Closed-walk bounds for the Γ-matrix Kitaev model on a partly bond-decorated lonsdaleite lattice, K = (1, 3)

Spins 3/2, each with five anticommuting Hermitian matrices Γ that square to 1, sit on the infinite lonsdaleite lattice with an extra site on each bond of one kind. Its 3D cell has six sites (A1 to A4, B1, B2), and A2(−1,0,0) is A2 shifted by (−1,0,0) cells. Each cell's ten bonds form two symmetry classes:
class 1, K₁ = 1: A1–A2, A1–A2(−1,0,0), A1–A2(0,1,0), A3–A4, A3–A4(−1,0,0), A3–A4(0,1,0) (original bonds, making sheets)
class 2, K₂ = 3: A1–B2, A2–B1, A3–B2, A4–B1(0,0,1) (making three-site paths)
A site uses a different Γ for each of its bonds in H = Σ K ΓᵢΓⱼ. Bound the ground-state energy per site, e, without assuming a flux sector.

Bounds are rounded outwards (lower ones down, upper ones up), and any percentage after “over” down. Gaps come from the printed bounds.

Kitaev's mapping turns H into free Majorana fermions with conserved bond signs uᵢⱼ = −uⱼᵢ = ±1. For the best signs, e = −⟨|ε|⟩/2, averaged over the eigenvalues ε of Mᵢⱼ = iKuᵢⱼ. Row sums show |ε| ≤ 6. The moments μₙ = ⟨εⁿ⟩ count closed walks, and odd loops cancel against their reverses. Let w₁, w₂, w₃, w₄ be the mean product of iu around these loops, from −1 (π flux) to 1:
w₁: A1–A2–A1(1,0,0)–A2(1,1,0)–A1(1,1,0)–A2(0,1,0), two hexagons a cell
w₂: A1–A2–A1(1,0,0)–B2(1,0,0)–A3(1,0,0)–A4–A3–B2, six octagons a cell
w₃: A1–B2–A3–A4–A3(1,0,0)–B2(1,0,0)–A1(1,0,0)–A2(1,1,0)–A1(1,1,0)–A2(0,1,0), twelve decagons a cell
w₄: A1–A2–A1(1,0,0)–A2(1,1,0)–A1(1,1,0)–A2(1,2,0)–A1(1,2,0)–A2(0,2,0)–A1(0,1,0)–A2(0,1,0), six decagons a cell
With ΣK² = 12 at A1 and 18 at B1,
  μ₂ = 14
  μ₄ = 298
  μ₆ = 6916 + 4w₁
  μ₈ = 169130 + 352w₁ + 1296w₂
  μ₁₀ = 4300564 + 21060w₁ + 110160w₂ + 3240w₃ + 20w₄

Cauchy–Schwarz gives e ≥ −√μ₂/2 ≥ −1.8709. An even polynomial that touches t = |ε| from above at 2 and 5 uses more:
  5900 + 2211t² − 68t⁴ + t⁶ − 6860t = (t − 2)²(t − 5)²(59 + 14t + t²) ≥ 0.
Averaging gives 6860⟨|ε|⟩ ≤ 23506 + 4w₁, which is at most 23510, at w₁ = 1. So e ≥ −2351/1372 > −1.7136.

For a trial sector, take u = 1 along each bond as listed, but −1 on A1–A2(−1,0,0), A3–A4 and A3–A4(−1,0,0), repeated in every cell. Then w₁ = 1, w₂ = −1/3, w₃ = −1/3 and w₄ = 1, and this sector has μ₄ = 298 and μ₆ = 6920. Hölder's inequality gives e ≤ −√(μ₂³/μ₄)/2 ≤ −1.5172, and polynomials under |ε| of degree 8, 12, 16 and 32 give −1.5873, −1.6205, −1.6435 and −1.6580. An uncertified band sum is −1.6624.

Any even polynomial above |ε| on [0, 6] bounds e from below once every loop is given its worst flux. A linear program picks one of each degree, and Sturm's theorem checks it. The last two columns describe the uncertified optimum, and like the gap they use the loop relations.
degree | loop types | e ≥ | with loop relations | relative gap to −1.6580 | touches at t | w₁, w₂, w₃, w₄
2 | 0 | −1.8709 | −1.8709 | 13% | 3.7 | –
4 | 0 | −1.7859 | −1.7859 | 7.7% | 3.1, 6.0 | –
6 | 1 | −1.7118 | −1.7118 | 3.2% | 1.8, 4.9 | 1
8 | 2 | −1.6970 | −1.6939 | 2.2% | 1.5, 4.6, 6.0 | 1, −0.33
10 | 4 | −1.6795 | −1.6757 | 1.1% | 1.1, 4.0, 5.2 | 0.33, −0.33, 0.33, 1
12 | 10 | −1.6780 | −1.6729 | 0.90% | 1.1, 3.9, 5.1, 6.0 | 0.33, −0.33, 0.33, −0.33
14 | 27 | −1.6774 | −1.6706 | 0.76% | 1.0, 3.6, 4.7, 5.3 | 0.33, −0.33, 0.33, 0.33
16 | 87 | −1.6774 | −1.6699 | 0.72% | 1.0, 3.4, 4.4, 5.3, 6.0 | 0.33, −0.33, 0.33, 0.33
18 | 314 | −1.6774 | −1.6686 | 0.64% | 0.9, 2.6, 3.9, 4.9, 5.4 | 0.33, −0.33, 0.33, 0.33
Two loops of type 2 merge into one of type 2, whose sign is their product. That relation requires −3w₂ ≤ 1. Without the relations, the optimum at degree 8 has w₂ = −1, which makes the left side 3.

The best lower bound is the table's entry for degree 18 with loop relations, from a separate polynomial that isn't printed. So −1.6686 ≤ e ≤ −1.6580. At degree 18 with the loop relations, w₂ ≥ 0.79 would force e ≥ −1.6578, so over 10% of those octagons have π flux; and w₃ ≤ −0.71 would force e ≥ −1.6579, so over 14% of those decagons have zero flux. The 0.0106 between the bounds is too wide for this energy argument to fix the sign of w₁, w₂ or w₃. Only w₁, w₂ and w₃ were tested in this way.